A strict-correlation bound on the ground state of six electrons hopping on 8 sites of a honeycomb lattice

A finite lattice model has six spin-½ electrons, at most two per site. Along two unit vectors at 60°, the sites are A (4,0), B (5,0), C (3,1), D (3,2), E (1,3), F (2,3), G (0,4), H (2,4):

      A B
     C
      D
   E F
  G   H

The Coulomb pair energy 120/r is rounded to w = 120, 69, 60, 45, 40, 35, 33, 30, 26 at squared distances r² = 1, 3, 4, 7, 9, 12, 13, 16, 21. A pair on one site has w = 240. With n_i counting the particles on site i, the Hamiltonian is Ĥ = T + W, where W is the total repulsion and T hops with amplitude −t = −20 along the bonds AB, AC, CD, DF, EF, EG, FH. E₀ is its lowest eigenvalue.

Bounds are rounded outwards (lower ones down, upper ones up). Gaps come from the printed numbers.

The pair energies are
    A   B   C   D   E   F   G   H
A 240 120 120  69  40  45  30  35
B     240  69  60  33  40  26  33
C         240 120  60  69  40  45
D             240  69 120  45  69
E                 240 120 120  69
F                     240  69 120
G                         240  60
H                             240

Upper bounds. Without hopping, the best configuration (list of occupied sites) is ABDEGH, with repulsion 878, so E₀ ≤ 878. A trial vector from diagonalizing 3136 states of least |S_z| gives E₀ ≤ 820.66, with ⟨n⟩ = A 0.88, B 1.03, C 0.34, D 0.71, E 0.85, F 0.14, G 1.06, H 0.98 (rounding makes them total 5.99). Gaps are relative to the 57.34 that hopping gains.

Lower bounds. For any potential u, Ĥ = (T + Σ u_i n_i) + (W − Σ u_i n_i). The first part describes free fermions, and is at least the sum of its lowest filled levels, which are rounded down here. The second is classical, and is at least its minimum over the 784 configurations.
1. Take u = 0. The filled levels sum to −2·39.79 − 2·29.73 − 2·16.27 = −171.58. The classical minimum is 878, at ABDEGH. So E₀ ≥ 706.42 (gap 199%).
2. Take the mean field of the trial occupations, Σ_{j≠i} w_ij ⟨n_j⟩ + 120⟨n_i⟩, rounded and shifted: u = (39, 3, 64, 53, 66, 113, 10, 0). The filled levels sum to −2·7.07 − 2·4.01 + 2·3.41 = −15.34. The classical minimum is 921 − 229 = 692, at ABCFGH. So E₀ ≥ 676.66 (gap 251%).
3. Maximize over u, which is Kohn–Sham theory with the strictly correlated functional, and round: u = (4, 0, 37, 20, 33, 59, 19, 5). The filled levels sum to −2·22.29 − 2·7.70 + 2·4.84 = −50.30. The classical minimum is 921 − 124 = 797, at ABCFGH (tied with ABDEGH). So E₀ ≥ 746.70 (gap 129%).

Before u is rounded, mixtures of the free ground states and of the classical minima share one density, A 1.00, B 1.00, C 0.35, D 0.65, E 0.65, F 0.35, G 1.00, H 1.00 (uncertified). The gap of 73.96 has two sources: the trial vector lies 45.57 above step 3's sum of levels and 28.39 above its classical minimum. Eight of the vector's likeliest configurations are
configuration | repulsion W | Σu | W − Σu above its minimum | probability
ABDEGH | 878 | 81 | 0 | 0.463
ABCEGH | 900 | 98 | 5 | 0.155
BCDEGH | 918 | 114 | 7 | 0.059
ABDGGH | 948 | 67 | 84 | 0.049
ABDFGH | 941 | 107 | 37 | 0.034
ABCFGH | 921 | 124 | 0 | 0.029
BBDEGH | 976 | 77 | 102 | 0.028
ABEFGH | 960 | 120 | 43 | 0.023

Changing the hopping, with u optimized anew and each gap relative to that hopping's gain:
t | E₀ ≥, with u = 0 | E₀ ≥, best u | E₀ ≤ | gap
2 | 860.8 | 868.83 | 877.28 | 1174%
8 | 809.3 | 832.25 | 867.05 | 318%
20 | 706.4 | 746.70 | 820.66 | 129%
80 | 191.7 | 287.54 | 417.17 | 28%
200 | −837.6 | −707.33 | −561.69 | 10%